Building a superpotential for the Hellmann pseudopotential, one function at a time

In the continuum in three dimensions, H = −½∇² + V(r) in atomic units, with V(r) = −1/r + 2e^(−r)/r. Bound the lowest level E with ℓ = 0 and with ℓ = 1 by factorizing H. Errors are relative to the binding energy.

Bounds are rounded outwards (lower ones down, upper ones up). Errors come from the printed numbers, unless stated otherwise.

For ℓ = 0 and any φ(r), let A = d/dr − 1/r + φ. On reduced radial functions H = ½A†A + L, where L = V + ½(φ′ + 2φ/r − φ²), so E ≥ inf L (Barta), as A†A ≥ 0. If the solution of Au = 0 has a finite norm and energy, it gives the upper bound ⟨L⟩. Maximizing inf L is a convex problem. Of 26 candidate terms, each step adds the one that does best and can be rounded and proved in interval arithmetic, with near ties going to the shorter formula. A few of the others, picked by rank, are compared with it, using unrounded and uncertified optima. The tables give each step's bounds, L at a few radii, and the time to round and prove the lower bound. Errors are measured from the middle of the node count's interval.

1. Alone, r e^(−0.01r²) leaves an error of 14%. Using r e^(−0.1r) instead would make it about the same, and using r/(25 + r²) instead would make it about the same. With φ = 0.128r e^(−0.01r²), L = −1/r + 0.192e^(−0.01r²) − 0.00128r²e^(−0.01r²) − 0.008192r²e^(−0.02r²) + 2e^(−r)/r ≥ −0.216, tightest at r ≈ 1.9 and 7.3.
2. Adding r e^(−r²) removes 38% of the error. That gain would be 81% as large with r/(25 + r²), 48% with r/√(4 + r²) and 2.0% with 1/√r. With φ = 0.122r e^(−0.01r²) − 0.5r e^(−r²), L = −1/r + 0.183e^(−0.01r²) − 0.00122r²e^(−0.01r²) − 0.007442r²e^(−0.02r²) + 2e^(−r)/r − 0.75e^(−r²) + 0.5r²e^(−r²) + 0.061r²e^(−1.01r²) − 0.125r²e^(−2r²) ≥ −0.206, tightest at r ≈ 2.4 and 7.2.
3. Adding e^(−r) removes 25% of the error. That gain would be 66% as large with r e^(−0.04r²), 26% with r e^(−0.2r) and 1.4% with 1/√r. With φ = 0.1203r e^(−0.01r²) − 0.3r e^(−r²) − 0.28e^(−r), φ′ = 0.002406(50 − r²)e^(−0.01r²) + 0.3(2r² − 1)e^(−r²) + 0.28e^(−r) and L ≥ −0.202, tightest at r ≈ 2.3 and 7.2.
4. Adding a constant removes 93% of the error. That gain would be 99% as large with r/√(4 + r²). With φ = 0.07r e^(−0.01r²) + 0.028r e^(−r²) − 1.114e^(−r) + 0.1827, φ′ = 0.0014(50 − r²)e^(−0.01r²) + 0.028(1 − 2r²)e^(−r²) + 1.114e^(−r) and L ≥ −0.19076, tightest at r ≈ 1.6, 3.0 and 5.6.
5. Adding r/√(25 + r²) removes 51% of the error. That gain would be 96% as large with 1/(2 + r). With φ = 0.01r e^(−0.01r²) + 0.01r e^(−r²) − 1.01e^(−r) + 3/22 + 0.4042r/√(25 + r²), φ′ = 0.0002(50 − r²)e^(−0.01r²) + 0.01(1 − 2r²)e^(−r²) + 1.01e^(−r) + 10.105/(25 + r²)^(3/2) and L ≥ −0.19033, tightest at r ≈ 1.3, 3.2 and 7.0.

A validated node count gives −0.18992236 < E < −0.18992235.
step | lower | error | upper | error | L(0.7) | L(2.1) | L(3.6) | L(5.5) | L(10) | time
1 | −0.216 | 14% | u ∉ L² | – | 0.177 | −0.214 | −0.190 | −0.202 | −0.187 | 20 ms
2 | −0.206 | 8.5% | u ∉ L² | – | −0.146 | −0.199 | −0.190 | −0.195 | −0.178 | 40 ms
3 | −0.202 | 6.4% | u ∉ L² | – | −0.162 | −0.201 | −0.186 | −0.192 | −0.176 | 80 ms
4 | −0.19076 | 0.44% | −0.18968 | 0.13% | −0.18893 | −0.19040 | −0.19062 | −0.19074 | −0.1657 | 0.1 s
5 | −0.19033 | 0.21% | −0.1899186 | 0.0020% | −0.18466 | −0.18986 | −0.19024 | −0.19007 | −0.18765 | 0.2 s

Refitting without one term multiplies the final unrounded error by 1.4 (r e^(−0.01r²)), 1.3 (r e^(−r²)), 38 (e^(−r)), 25 (a constant) and 2.2 (r/√(25 + r²)). At step 5 the dual optimum (uncertified), the lowest-energy distribution that these terms can't rule out, puts probabilities 0.132, 0.655 and 0.213 at r ≈ 1.24, 3.33 and 6.83. Its ⟨r⟩ ≈ 3.80 and ⟨V⟩ ≈ −0.259 compare with the true 3.80 and −0.258.

For ℓ = 1, L = V + ½(φ′ + 4φ/r − φ²).

1. Alone, r/√(4 + r²) leaves an error of 5.1%. Using r/(25 + r²) instead would make it 2.1 times as large, and using r e^(−0.2r) instead would make it 2.1 times as large. With φ = 0.45r/√(4 + r²), L = −1/r + 1.125/√(4 + r²) − 0.10125r²/(4 + r²) − 0.225r²/(4 + r²)^(3/2) + 2e^(−r)/r ≥ −0.1118, tightest at r ≈ 4.9. Here u = r² exp(−0.45√(4 + r²)).
2. Adding e^(−0.5r) removes 92% of the error. That gain would be 95% as large with a constant. With φ = 0.446r/√(4 + r²) − 0.254e^(−0.5r), L = −1/r + 1.115/√(4 + r²) − 0.508e^(−0.5r)/r + 0.0635e^(−0.5r) − 0.099458r²/(4 + r²) + 0.113284r e^(−0.5r)/√(4 + r²) − 0.223r²/(4 + r²)^(3/2) + 2e^(−r)/r − 0.032258e^(−r) ≥ −0.10677, tightest at r ≈ 2.9 and 7.8. Here u = r² exp(−0.446√(4 + r²) − 0.508e^(−0.5r)).
3. Adding a constant removes 74% of the error. That gain would be 49% as large with r e^(−0.01r²). With φ = 0.63r/√(4 + r²) − 0.1388e^(−0.5r) − 0.18176, L = −1.36352/r − 0.0165183488 + 1.575/√(4 + r²) + 0.1145088r/√(4 + r²) − 0.2776e^(−0.5r)/r + 0.009471712e^(−0.5r) − 0.19845r²/(4 + r²) + 0.087444r e^(−0.5r)/√(4 + r²) − 0.315r²/(4 + r²)^(3/2) + 2e^(−r)/r − 0.00963272e^(−r) ≥ −0.10646, tightest at r ≈ 3.7 and 7.0.

A validated node count gives −0.106351103 < E < −0.106351102.
step | lower | error | upper | error | L(2) | L(3.6) | L(5.8) | L(8.7) | L(10) | time
1 | −0.1118 | 5.1% | −0.10555 | 0.75% | −0.0573 | −0.1085 | −0.1113 | −0.1090 | −0.1082 | 20 ms
2 | −0.10677 | 0.39% | −0.1063454 | 0.0054% | −0.10458 | −0.10657 | −0.10653 | −0.10671 | −0.10648 | 40 ms
3 | −0.10646 | 0.10% | −0.10635040 | 0.00066% | −0.10617 | −0.10645 | −0.10643 | −0.10637 | −0.10620 | 70 ms

At step 2 the dual optimum (uncertified), the lowest-energy distribution that these terms can't rule out, puts probabilities 0.324 and 0.676 at r ≈ 3.05 and 7.64. Its ⟨r⟩ ≈ 6.15 and ⟨V⟩ ≈ −0.185 compare with the true 6.14 and −0.184.

These factorizations alone put the excitation energy between 0.08345 and 0.08398.